Do 5dσ and 5fσ cross in MgH¹²⁺?

An electron in ℝ³ has H = −½Δ − 12/r_A − 1/r_B in atomic units, with A and B fixed R apart. In ξ = (r_A+r_B)/R and η = (r_B−r_A)/R, the level 5dσ has axial angular momentum m = 0, 2 nodes in ξ and 2 nodes in η, and 5fσ has m = 0, one node in ξ and 3 nodes in η (the names are those of the united atom). Are their energies E(R) ever equal?

Bounds are rounded outwards (lower ones down, upper ones up). The column "apart by at least" and the percentage come from the printed bounds.

5dσ starts from charge 13's 5d as −169/50 − 0.3090R². 3sσ, 4pσ and 5dσ never cross, so at large R they end at −8 (n = 3 on A), −9/2 (n = 4 on A) and −72/25 (n = 5 on A), 5dσ with parabolic numbers n₁ = 2, n₂ = 2. There it is about −72/25 − 1/R.
5fσ starts from charge 13's 5f as −169/50 − 0.1030R². 2sσ, 3pσ, 4dσ and 5fσ never cross, so at large R they end at −18 (n = 2 on A), −8 (n = 3 on A), −9/2 (n = 4 on A) and −72/25 (n = 5 on A), 5fσ with parabolic numbers n₁ = 1, n₂ = 3. There it is about −72/25 − 1/R − 5/(4R²).
These series put 5dσ lower at small R and 5fσ lower at large R.

With E = −2p²/R², 2r_Ar_B(H−E) is the sum of X = −∂(ξ²−1)∂ + p²(ξ²−1) − 13Rξ on ξ > 1 and Y = −∂(1−η²)∂ + p²(1−η²) − 11Rη on |η| < 1. 5dσ pairs X's third eigenvalue α with Y's third β, and 5fσ the second with the fourth. As α + β grows with p and vanishes at the level, a level is above a trial energy exactly when its α + β > 0 there. On Laguerre and Legendre series, X and Y are diagonal plus a sum of squares. Dropping the squares beyond a cut gives exact floors under α and β, and zeroing the coefficients beyond it gives ceilings.
At R = 0.7 and p = 0.92, 5dσ has α ≤ −7.9 and β ≤ 7.8, so α + β ≤ −0.1; 5fσ has α ≥ −13.05 and β ≥ 13.09, so α + β ≥ 0.04. So 5dσ < −2(0.92/0.7)² < 5fσ.
At R = 1 and p = 1.32, 5dσ has α ≥ −8.86 and β ≥ 9.07, so α + β ≥ 0.21; 5fσ has α ≤ −14.4 and β ≤ 14.3, so α + β ≤ −0.1. So 5fσ < −2(1.32/1)² < 5dσ.
Hence they cross between 0.7 and 1. At 1, cuts at N Laguerre and L Legendre terms give:
N | L | 5fσ | 5dσ | apart by at least | time
4 | 5 | [−3.91, −3.38] | [−3.62, −3.34] | overlap | 7 ms
4 | 7 | [−3.545, −3.516] | [−3.438, −3.381] | 0.078 | 6 ms
5 | 7 | [−3.5394, −3.5303] | [−3.4377, −3.4361] | 0.0926 | 6 ms
5 | 9 | [−3.5310, −3.5309] | [−3.4363, −3.4362] | 0.0946 | 6 ms

Bisecting [0.7, 1], with cuts that enclose each level to 1/30 of their difference before rounding:
R | 5dσ | 5fσ | lower | N, L (each the larger of the two levels')
0.8 | [−3.4783, −3.4782] | [−3.4698, −3.4696] | 5dσ | 5, 8
0.9 | [−3.460, −3.459] | [−3.500, −3.499] | 5fσ | 5, 8
0.85 | [−3.470, −3.469] | [−3.485, −3.484] | 5fσ | 5, 8
0.82 | [−3.47494, −3.47492] | [−3.47532, −3.47530] | 5fσ | 6, 9
0.81 | [−3.4767, −3.4765] | [−3.4726, −3.4724] | 5dσ | 5, 8
0.815 | [−3.4758, −3.4757] | [−3.4739, −3.4738] | 5dσ | 5, 9
0.818 | [−3.47529, −3.47527] | [−3.47475, −3.47473] | 5dσ | 6, 9
A crossing lies in [0.818, 0.82], a range of 0.24%. The product RE falls as R grows, by the virial theorem, so the energy there is between 0.82×(−3.475)/0.818 ≥ −3.484 and 0.818×(−3.4752)/0.82 ≤ −3.466, using long cuts for 5dσ's floor at 0.82 and its ceiling at 0.818.

There, uncertified, 5dσ has kinetic energy 3.33, ⟨ξ⟩ = 2.62 and ⟨η⟩ = −0.26 in its eigenfunctions of X and Y, and 5fσ has 3.71, 3.01 and −0.23, so the slopes differ by 0.38/0.818 ≈ 0.46. Both have m = 0, yet the non-crossing rule fails, because α is a further conserved quantity: about −8.31 for 5dσ and −13.5 for 5fσ.

Since RE falls, on a stretch [x, y] the difference 5dσ − 5fσ is at least (y × 5dσ's floor at y − x × 5fσ's ceiling at x)/y:
on [1.87, 2], (1.87×3.54 − 2×3.26)/2 ≥ 0.0499;
on [1.74, 1.87], (1.74×3.57 − 1.87×3.28)/1.87 ≥ 0.0418;
on [1.62, 1.74], (1.62×3.59 − 1.74×3.3)/1.74 ≥ 0.0424;
on [1.52, 1.62], (1.52×3.6 − 1.62×3.31)/1.62 ≥ 0.0677;
on [1.423, 1.52], (1.423×3.6 − 1.52×3.33)/1.52 ≥ 0.0402;
on [1.34, 1.423], (1.34×3.6 − 1.423×3.35)/1.423 ≥ 0.0400;
on [1.269, 1.34], (1.269×3.59 − 1.34×3.36)/1.34 ≥ 0.0397;
on [1, 1.002], (1×3.53 − 1.002×3.436)/1.002 ≥ 0.0869.
With 7 more such stretches, not shown, that excludes a crossing from 1 to 2.